Moment hierarchy for the spin-1/2 XXZ model on the kagome lattice with centred hexagons, J = (1, 0.5), Δ = 2

Spins 1/2 with Pauli matrices X, Y, Z sit on the infinite kagome lattice with centred hexagons. Its 2D cell has four sites (A1 to A3, B), and A2(0,1) is A2 shifted by (0,1) cells. Each cell's twelve bonds form two symmetry classes:
class 1, J₁ = 1: A1–A2, A1–A2(0,1), A1–A3, A1–A3(−1,1), A2–A3, A2–A3(−1,0) (making a connected net)
class 2, J₂ = 0.5: A1–B, A1–B(−1,0), A2–B(−1,0), A2–B(0,−1), A3–B, A3–B(0,−1) (spokes, making a connected net)
H = Σ J (XᵢXⱼ + YᵢYⱼ + Δ ZᵢZⱼ) counts each bond once, with Δ = 2. Bound the ground-state energy per site, e.

Bounds and proved ranges are rounded outwards (lower ends down, upper ends up), and a tiny safety margin can shift even round values. Gaps and percentages come from the printed numbers.

Let t₁, t₂ be the means of ⟨XX + YY⟩ over each class and z₁, z₂ those of ⟨ZZ⟩ over each class. Then e = 1.5 t₁ + 0.75 t₂ + 3z₁ + 1.5 z₂. Averaged over spin rotations about z, a bond has ⟨XX⟩ = ⟨YY⟩ = t/2. Squares give a first bound. Products are symmetrized, so that anticommuting strings cancel, and a string outside H is bounded by ±1.
Call A1 site 0 and A2, A3, A2(0,1), A3(−1,1), B, B(−1,0) sites 1 to 6, with T₁ = X₀X₁+X₀X₂+X₀X₃+X₀X₄+Y₀Y₁+Y₀Y₂+Y₀Y₃+Y₀Y₄, T₂ = X₀X₅+X₀X₆+Y₀Y₅+Y₀Y₆, T₃ = Z₀Z₁+Z₀Z₂+Z₀Z₃+Z₀Z₄ and T₄ = Z₀Z₅+Z₀Z₆. For V = 5.86 + 0.58 T₁ + 0.48 T₂ + T₃ + 0.8 T₄,
  0 ≤ V² = 34.3396 + 6.7976 T₁ + 5.6256 T₂ + 11.72 T₃ + 9.376 T₄ + 0.3364 T₁² + 0.5568 T₁T₂ + 1.16 T₁T₃ + 0.928 T₁T₄ + 0.2304 T₂² + 0.96 T₂T₃ + 0.768 T₂T₄ + T₃² + 1.6 T₃T₄ + 0.64 T₄².
On average T₁ = 4t₁, T₂ = 2t₂, T₃ = 4z₁, T₄ = 2z₂, T₁² ≤ 24 + 4t₁ − 8z₁, T₁T₂ ≤ 8 + 4t₂, T₁T₃ = −4t₁, T₁T₄ = 0, T₂² ≤ 8 − 4z₂, T₂T₃ = 0, T₂T₄ = −2t₂, T₃² ≤ 12 + 4z₁, T₃T₄ ≤ 4 + 4z₂ and T₄² ≤ 4, so 23.896 t₁ + 11.9424 t₂ + 48.1888 z₁ + 24.2304 z₂ ≥ −69.6708.
Multiplying by 0.06226 gives e ≥ −4.33771 + R, with the remainder R = 0.01224 t₁ + 0.00647 t₂ − 0.00024 z₁ − 0.00859 z₂ (rounded away from zero). Since t₁ ≥ −2, t₂ ≥ −2, z₁ ≤ 1 and z₂ ≤ 1, R ≥ −0.04625. So e ≥ −4.3840.

Any state bounds e from above. These repeat a unit along the given cell vectors, perhaps with commuting or disjoint gates on top, so that interval arithmetic can evaluate them on the infinite lattice.
optimized unit | repeated by | e ≤
twelve unentangled spins | (1,1) (1,−2) | −1.75 + 10⁻⁶
twelve spins with 36 commuting gates exp(−iθSᶻSᶻ), one a bond, in local axes | (1,1) (1,−2) | −2.1330
one 12-site cluster | (1,1) (1,−2) | −2.1603
one 13-site and one 11-site cluster joined by five 4-site gates | (3,−3) (1,1) | −2.2161

The matrix ⟨P†Q⟩ over any list of operators is positive semidefinite in every state. A ground state averaged over symmetries keeps its energy, so entries can be equated under translations and 12 point operations, and many vanish or coincide by spin symmetries and time reversal. Optimizing over the remaining entries, or moments, is a semidefinite program, whose dual certificate is verified in interval arithmetic. Lists are centred on A1 and B, with 1 included, and reach is the sum of an operator's sites' distances from the centre, in bonds. For example, with A1, A2, B, A3 as sites 0 to 3, the matrix's real part includes
P \ Q | X₀ | X₁ | X₂ | iZ₀Y₂ | iZ₀Y₃
X₀ | 1 | (1/2)t₁ | (1/2)t₂ | (1/2)t₂ | (1/2)t₁
X₁ | (1/2)t₁ | 1 | ⟨X₁X₂⟩ | 0 | 0
X₂ | (1/2)t₂ | ⟨X₁X₂⟩ | 1 | −z₂ | 0
iZ₀Y₂ | (1/2)t₂ | 0 | −z₂ | 1 | (1/2)t₂
iZ₀Y₃ | (1/2)t₁ | 0 | 0 | (1/2)t₂ | 1

rung | operators added (how many at each centre) | moments | e ≥ | relative gap to −2.2161 | uncertified t₁, t₂, z₁, z₂ | seconds
1 | X, Y, Z to reach 1 (21+21); H's own bond strings to reach 1 (18+18) | 14 | −3.0993 | 40% | −0.60, −0.52, −0.41, −0.39 | <0.1
2 | X, Y, Z to reach 2 (57+57); H's own bond strings to reach 4 (126+126) | 384 | −3.0001 | 35% | −0.67, −0.67, −0.33, −0.33 | 0.3
3 | other Pauli strings on bonds to reach 2 (72+72) | 443 | −2.7119 | 22% | −0.58, −0.48, −0.33, −0.32 | 0.5
4 | products of spins two steps apart to reach 2 (189+189) | 1181 | −2.6209 | 18% | −0.56, −0.45, −0.33, −0.31 | 2
5 | three-spin products to reach 2 (405+405) | 1181 | −2.5409 | 15% | −0.54, −0.45, −0.32, −0.29 | 3
6 | X, Y, Z to reach 3 (111+111); H's own bond strings to reach 6 (270+270); other Pauli strings on bonds to reach 5 (432+432) | 4290 | −2.4883 | 12% | −0.52, −0.43, −0.32, −0.29 | 35
Three-spin products live on connected triples.

Starting from rung 5's −2.5409, each group of operators is either dropped or extended by one shell, and the extensions' gains were used to choose rung 6:
operators | e ≥ if dropped | next reach (how many) | moments | e ≥ if extended
X, Y, Z | −2.5409 | 3 (111+111) | 1834 | −2.5297
H's own bond strings | −2.5738 | 5 (216+216) | 1870 | −2.5170
other Pauli strings on bonds | −2.5410 | 3 (180+180) | 1566 | −2.5174
products of spins two steps apart | −2.5608 | 3 (405+405) | 2345 | −2.5271
three-spin products | −2.6209 | not run | – | –
Dropping three-spin products costs most, 0.08 or 25% of that rung's gap. Of the extensions that were run, that of H's own bond strings gains most, 0.0239 or 7.4% of that rung's gap. Adding other Pauli strings on bonds gained 0.2882 at first, but only 0.0001 of that is lost by dropping them now.

Rung 6 raises the −4.3840 worked out above to −2.4883, with a separate certificate that isn't printed. So −2.4883 ≤ e ≤ −2.2161, which is 0.4661 to 0.7383 below the unentangled state's −1.75. Diagonalizing 12 sites with periods (1,1) (1,−2) gives an uncertified −2.4857. Minimizing and maximizing a mean under rung 5 and e ≤ −2.2161 bounds it too.
symmetry-averaged mean | rung 6, uncertified | best trial state | proved range
t₁ | −0.519 | −0.446 | −0.643 to −0.218
t₂ | −0.433 | −0.319 | −0.665 to 0.072
z₁ | −0.316 | −0.296 | not run
z₂ | −0.292 | −0.279 | −0.395 to −0.043
XX on A1–A2(1,0) (2 steps) | 0.159 | not run | −0.195 to 0.441
XX on A1–B(0,−1) (2 steps) | 0.187 | not run | −0.213 to 0.472
XX on A1–A2(−1,0) (3 steps) | −0.098 | not run | −0.414 to 0.404
XX on A1–B(0,1) (3 steps) | −0.109 | not run | not run
XX on A1–A1(1,1) (4 steps) | 0.173 | not run | not run

At other values of Δ, rung 5 and a state with commuting gates, its repeating unit and angles chosen afresh for each row, give these bounds, beside the rung's uncertified means:
Δ | e ≥ | e ≤ | relative gap | t₁ | t₂ | z₁ | z₂ | XX on A1–A2(1,0)
0.5 | −1.5793 | −1.3448 | 17% | −0.60 | −0.54 | −0.26 | −0.21 | 0.26
1 | −1.8733 | −1.5256 | 23% | −0.58 | −0.50 | −0.29 | −0.25 | 0.20
1.5 | −2.1987 | −1.8215 | 21% | −0.56 | −0.47 | −0.31 | −0.28 | 0.17
2.5 | −2.8925 | −2.4561 | 18% | −0.53 | −0.44 | −0.32 | −0.30 | 0.16
3 | −3.2498 | −2.7882 | 17% | −0.51 | −0.43 | −0.32 | −0.31 | 0.16
4 | −3.9743 | −3.4713 | 14% | −0.50 | −0.42 | −0.33 | −0.32 | 0.16